Proving Temple's hypothesis for ¹A₁′, ³E′ and ³A₁′ in BH₃⁶⁺ (centred triangle, R = 1.25 bohr)

Two electrons move in the continuum around fixed nuclei: H(1), H(2) and H(3) form an equilateral triangle, at a distance R from B at its centre, where R = 1.25. In atomic units Ĥ = h₁ + h₂ + 1/r₁₂, with h = −∇²/2 − 5/r_B − 1/r_H(1) − 1/r_H(2) − 1/r_H(3). Energies omit the nuclear repulsion, 3·5/1.25 + 3·1/2.165 ≈ 13.386. The point group is D3h, with B at (0, 0, 0), H(1) at (1.25, 0, 0), H(2) at (−0.63, 1.08, 0) and H(3) at (−0.63, −1.08, 0). In each of the sectors ¹A₁′ (totally symmetric), ³E′ (transforming like x) and ³A₁′, the levels are E₀ ≤ E₁ ≤ …, with each multiplet counted once. How much repulsion must a bound on E₁ keep for Temple's inequality to bound E₀?

Bounds are rounded outwards (lower ones and ρ down, upper ones up). Gaps and widths come from the printed numbers, and the gaps are rounded up.

For a normalized ψ of K symmetrized correlated Gaussians, λ = ⟨Ĥ⟩ is an upper bound and r = (Ĥ − λ)ψ is the residual. If λ < ρ ≤ E₁, then (Ĥ − E₀)(Ĥ − ρ) ≥ 0, which gives Temple's E₀ ≥ λ − ‖r‖²/(ρ − λ). Even with half its kinetic energy, h is certified to stay above −30. So with T the electrons' kinetic energy and any s > 0, Ĥ + c ≥ (T + s)/2 for c = 60 + s/2. Dividing the product by Ĥ + c discounts the residual's short wavelengths, and gives the weighted bound E₀ ≥ λ − μ(ρ + c)/(ρ − λ) for a certified μ ≥ 2⟨r|(T + s)⁻¹|r⟩. Both norms are rounded up far enough to cover the rounding of λ.

The states of h below −1.55 are counted by the eigenvalues above 1 of its Birman–Schwinger kernel. Expanding that in 2024 Sturmians, with a bound on the rest, shows that eigenvalue number 31 is at most 0.931, so there are only 30: 7×a₁′ + 6×e′ + 4×a₂″ + 3×e″ + a₂′. Gaussian orbitals |i⟩ approximate those, and 3×a₁′ + 2×a₂″ + 3×e′ + e″ more, marked °, allow for correlation. Bounds on their residuals prove h ≥ Σ eᵢ|i⟩⟨i| − 1.55(1 − P), where P projects on all 43. These are the main ones used below, with their radius about the centre of charge, their mean inverse distance from each kind of centre (which shows where they sit) and their e:

orbital | √⟨r²⟩ | ⟨1/r_B⟩ | ⟨1/r_H(1)⟩ | e
1a₁′ | 0.346 | 5.00 | 0.80 | −14.904
1e′ | 1.03 | 1.28 | 0.86 | −5.616
2a₁′ | 1.19 | 1.34 | 0.83 | −5.450
2e′ | 1.6 | 0.80 | 0.79 | −3.457
3a₁′ | 1.6 | 0.78 | 0.68 | −3.167
3e′ | 2.0 | 0.74 | 0.57 | −2.921
4a₁′ | 2.3 | 0.71 | 0.50 | −2.761
5a₁′ | 2.3 | 0.53 | 0.57 | −2.144
4e′ | 2.7 | 0.47 | 0.47 | −1.960
5e′ | 2.9 | 0.45 | 0.43 | −1.888
6a₁′ | 3.1 | 0.44 | 0.39 | −1.801
7a₁′ | 3.8 | 0.43 | 0.33 | −1.658
8a₁′° | 1.9 | 0.82 | 1.13 | −0.680
7e′° | 1.8 | 1.01 | 0.93 | −0.544
8e′° | 1.6 | 1.54 | 0.82 | −0.237
9a₁′° | 1.5 | 1.52 | 0.69 | −0.149
10a₁′° | 1.2 | 5.21 | 0.79 | 0.748

Without repulsion a configuration has its bare energy, the sum of its e. A state with an electron outside P is only known to lie above −14.904 − 1.55 = −16.454, a ceiling on every bound from these orbitals. Bazley's projection restores part of the repulsion: by Cauchy–Schwarz, 1/r₁₂ is at least the operator that is (Q r₁₂ Q)⁻¹ on a set Q of configurations and 0 elsewhere, so that replacement lowers every level. A bound is set either by an eigenvalue of the matrix inside Q or by something left outside. Q starts from the lowest two configurations. Each later step adds the lowest one outside if that holds the bound down, and otherwise the one that gains most at that step. The first few give a certificate: with their bare energies D on a diagonal and a rounded matrix M ≥ Q r₁₂ Q, completing squares in D + M⁻¹ − x leaves as many negative ones as there are eigenvalues below x. That is done with the exact M⁻¹ and shown rounded, without terms under 0.0005, and rounding M and x can leave it a little below the table's row for the same configurations. The conclusions use each table's last row, and not these short certificates. Each table also shows how far below λ the two bounds on E₀ fall with that ρ, rounded up.

¹A₁′ has 10·11/2 (a₁′⊗a₁′) + 9·10/2 (e′⊗e′) + 6·7/2 (a₂″⊗a₂″) + 4·5/2 (e″⊗e″) + 1·2/2 (a₂′⊗a₂′) = 132 configurations. With K = 128 (80 s), λ = −26.83226084, ‖r‖² = 2.60, s = 20, c = 70 and μ = 1.19×10⁻⁶.

added to Q | its bare energy | ρ set by | ρ | ρ − λ | Temple gap | weighted gap
nothing |  | 1a₁′ 2a₁′ | −20.354 | 6.47826084 | 0.402 | 0.00000912
(1a₁′)² | −14.904 − 14.904 = −29.808 | 1a₁′ 2a₁′ | −20.354 | 6.47826084 | 0.402 | 0.00000912
1a₁′ 2a₁′ | −14.904 − 5.450 = −20.354 | Q's matrix | −19.441 | 7.39126084 | 0.352 | 0.00000815
1a₁′ 4a₁′ | −14.904 − 2.761 = −17.665 | Q's matrix | −19.404 | 7.42826084 | 0.351 | 0.00000811
1a₁′ 10a₁′° | −14.904 + 0.748 = −14.156 | Q's matrix | −19.360 | 7.47226084 | 0.348 | 0.00000807
1a₁′ 7a₁′ | −14.904 − 1.658 = −16.562 | Q's matrix | −19.324 | 7.50826084 | 0.347 | 0.00000804
(1e′)² | −5.616 − 5.616 = −11.232 | Q's matrix | −19.311 | 7.52126084 | 0.346 | 0.00000802
all 132 |  | Q's matrix | −19.256 | 7.57626084 | 0.344 | 0.00000798

Dropping the repulsion already gives ρ > λ. For the first three, with x = −19.406:

rows of M | rows of M⁻¹, to four decimals | diagonal of D + M⁻¹ − x
0.439  −0.134  −0.058 | 2.3867  0.3090  0.1098 | −8.0153
−0.134  1.149  −0.321 | 0.3090  0.9480  0.1489 | 0.0000
−0.058  −0.321  2.164 | 0.1098  0.1489  0.4871 | 2.2281

The quadratic form is about −8.015(v₁ − 0.039v₂ − 0.014v₃)² + 2.230(v₃ + 0.069v₂)² + 0.0014v₂². Outside Q nothing is below 1a₁′ 3a₁′ at −18.071, so E₁ ≥ −19.406, against the table's −19.404.

³E′ has 10·9 (a₁′⊗e′) + 9·8/2 (e′⊗e′) + 9·1 (e′⊗a₂′) + 6·4 (a₂″⊗e″) + 4·3/2 (e″⊗e″) = 165 configurations. With K = 128 (68 s), λ = −19.417330, ‖r‖² = 2.52, s = 20, c = 70 and μ = 1.74×10⁻⁵.

added to Q | its bare energy | ρ set by | ρ | ρ − λ | Temple gap | weighted gap
nothing |  | 1a₁′ 2e′ | −18.361 | 1.056330 | 2.39 | 0.000851
1a₁′ 1e′ | −14.904 − 5.616 = −20.520 | 1a₁′ 2e′ | −18.361 | 1.056330 | 2.39 | 0.000851
1a₁′ 2e′ | −14.904 − 3.457 = −18.361 | 1a₁′ 3e′ | −17.825 | 1.592330 | 1.59 | 0.000571
1a₁′ 3e′ | −14.904 − 2.921 = −17.825 | Q's matrix | −17.685 | 1.732330 | 1.46 | 0.000526
1a₁′ 5e′ | −14.904 − 1.888 = −16.792 | Q's matrix | −17.671 | 1.746330 | 1.45 | 0.000522
1a₁′ 7e′° | −14.904 − 0.544 = −15.448 | Q's matrix | −17.658 | 1.759330 | 1.44 | 0.000518
1a₁′ 8e′° | −14.904 − 0.237 = −15.141 | Q's matrix | −17.646 | 1.771330 | 1.43 | 0.000515
all 165 |  | Q's matrix | −17.623 | 1.794330 | 1.41 | 0.000508

Dropping the repulsion already gives ρ > λ. For the first three, with x = −17.686:

rows of M | rows of M⁻¹, to four decimals | diagonal of D + M⁻¹ − x
1.034  −0.129  −0.289 | 1.0207  0.0861  0.1535 | −1.8133
−0.129  1.503  0.015 | 0.0861  0.6726  0.0077 | −0.0024
−0.289  0.015  1.914 | 0.1535  0.0077  0.5456 | 0.4066

The quadratic form is about −1.813(v₁ − 0.047v₂ − 0.085v₃)² + 0.420(v₃ + 0.036v₂)² + 0.0012v₂². Outside Q nothing is below 1a₁′ 4e′ at −16.864, so E₁ ≥ −17.686, against the table's −17.685.

³A₁′ has 10·9/2 (a₁′⊗a₁′) + 9·8/2 (e′⊗e′) + 6·5/2 (a₂″⊗a₂″) + 4·3/2 (e″⊗e″) = 102 configurations. With K = 128 (69 s), λ = −19.393913, ‖r‖² = 2.88, s = 20, c = 70 and μ = 5.14×10⁻⁶.

added to Q | its bare energy | ρ set by | ρ | ρ − λ | Temple gap | weighted gap
nothing |  | 1a₁′ 3a₁′ | −18.071 | 1.322913 | 2.18 | 0.000202
1a₁′ 2a₁′ | −14.904 − 5.450 = −20.354 | 1a₁′ 3a₁′ | −18.071 | 1.322913 | 2.18 | 0.000202
1a₁′ 3a₁′ | −14.904 − 3.167 = −18.071 | 1a₁′ 4a₁′ | −17.665 | 1.728913 | 1.67 | 0.000156
1a₁′ 4a₁′ | −14.904 − 2.761 = −17.665 | Q's matrix | −17.430 | 1.963913 | 1.47 | 0.000138
1a₁′ 6a₁′ | −14.904 − 1.801 = −16.705 | Q's matrix | −17.410 | 1.983913 | 1.46 | 0.000137
1a₁′ 9a₁′° | −14.904 − 0.149 = −15.053 | Q's matrix | −17.388 | 2.005913 | 1.44 | 0.000135
1a₁′ 8a₁′° | −14.904 − 0.680 = −15.584 | Q's matrix | −17.385 | 2.008913 | 1.44 | 0.000135
all 102 |  | Q's matrix | −17.375 | 2.018913 | 1.43 | 0.000134

Dropping the repulsion already gives ρ > λ. For the first three, with x = −17.43:

rows of M | rows of M⁻¹, to four decimals | diagonal of D + M⁻¹ − x
1.169  −0.092  −0.310 | 0.8930  0.0498  0.1269 | −2.0310
−0.092  1.569  0.032 | 0.0498  0.6403  −0.0023 | −0.0007
−0.310  0.032  2.169 | 0.1269  −0.0023  0.4792 | 0.2442

The quadratic form is about −2.031(v₁ − 0.025v₂ − 0.062v₃)² + 0.252(v₃ + 0.003v₂)² + 0.0005v₂². Outside Q nothing is below 1a₁′ 5a₁′ at −17.048, so E₁ ≥ −17.43.

Below, E₀ is enclosed by λ and the smallest gap. Separate Ritz calculations bound E₁ from above. The width of E₀'s enclosure is given relative to the ionization energy (the ion's ground energy, from a separate trial function, less this level's upper bound: −14.900 + 26.832 = 11.932 for ¹A₁′, −14.900 + 19.417 = 4.517 for ³E′, −14.900 + 19.393 = 4.493 for ³A₁′).

sector | leading configurations of E₀ → E₁ (uncertified) | E₀ | width | E₁ | E₁ − E₀
¹A₁′ | (1a₁′)² (99%) → 1a₁′ 2a₁′ (96%) | [−26.83226882, −26.83226084] | 0.000067% | [−19.256, −19.182] | [7.576, 7.651]
³E′ | 1a₁′ 1e′ (98%) → 1a₁′ 2e′ (97%) | [−19.417838, −19.417330] | 0.011% | [−17.623, −17.603] | [1.794, 1.815]
³A₁′ | 1a₁′ 2a₁′ (99%) → 1a₁′ 3a₁′ (97%) | [−19.394047, −19.393913] | 0.0030% | [−17.375, −17.356] | [2.018, 2.039]

The second Ritz value of ψ's Gaussians, −19.149 in ¹A₁′, −17.438 in ³E′ and −17.131 in ³A₁′, is above E₁ and would be a false ρ. The lowest triplet is ³E′, as the same methods give ³A₁′ ≥ −19.394047, ³A₂″ ≥ −18.989, ³E″ ≥ −17.293 and at least −16.518 in every other sector.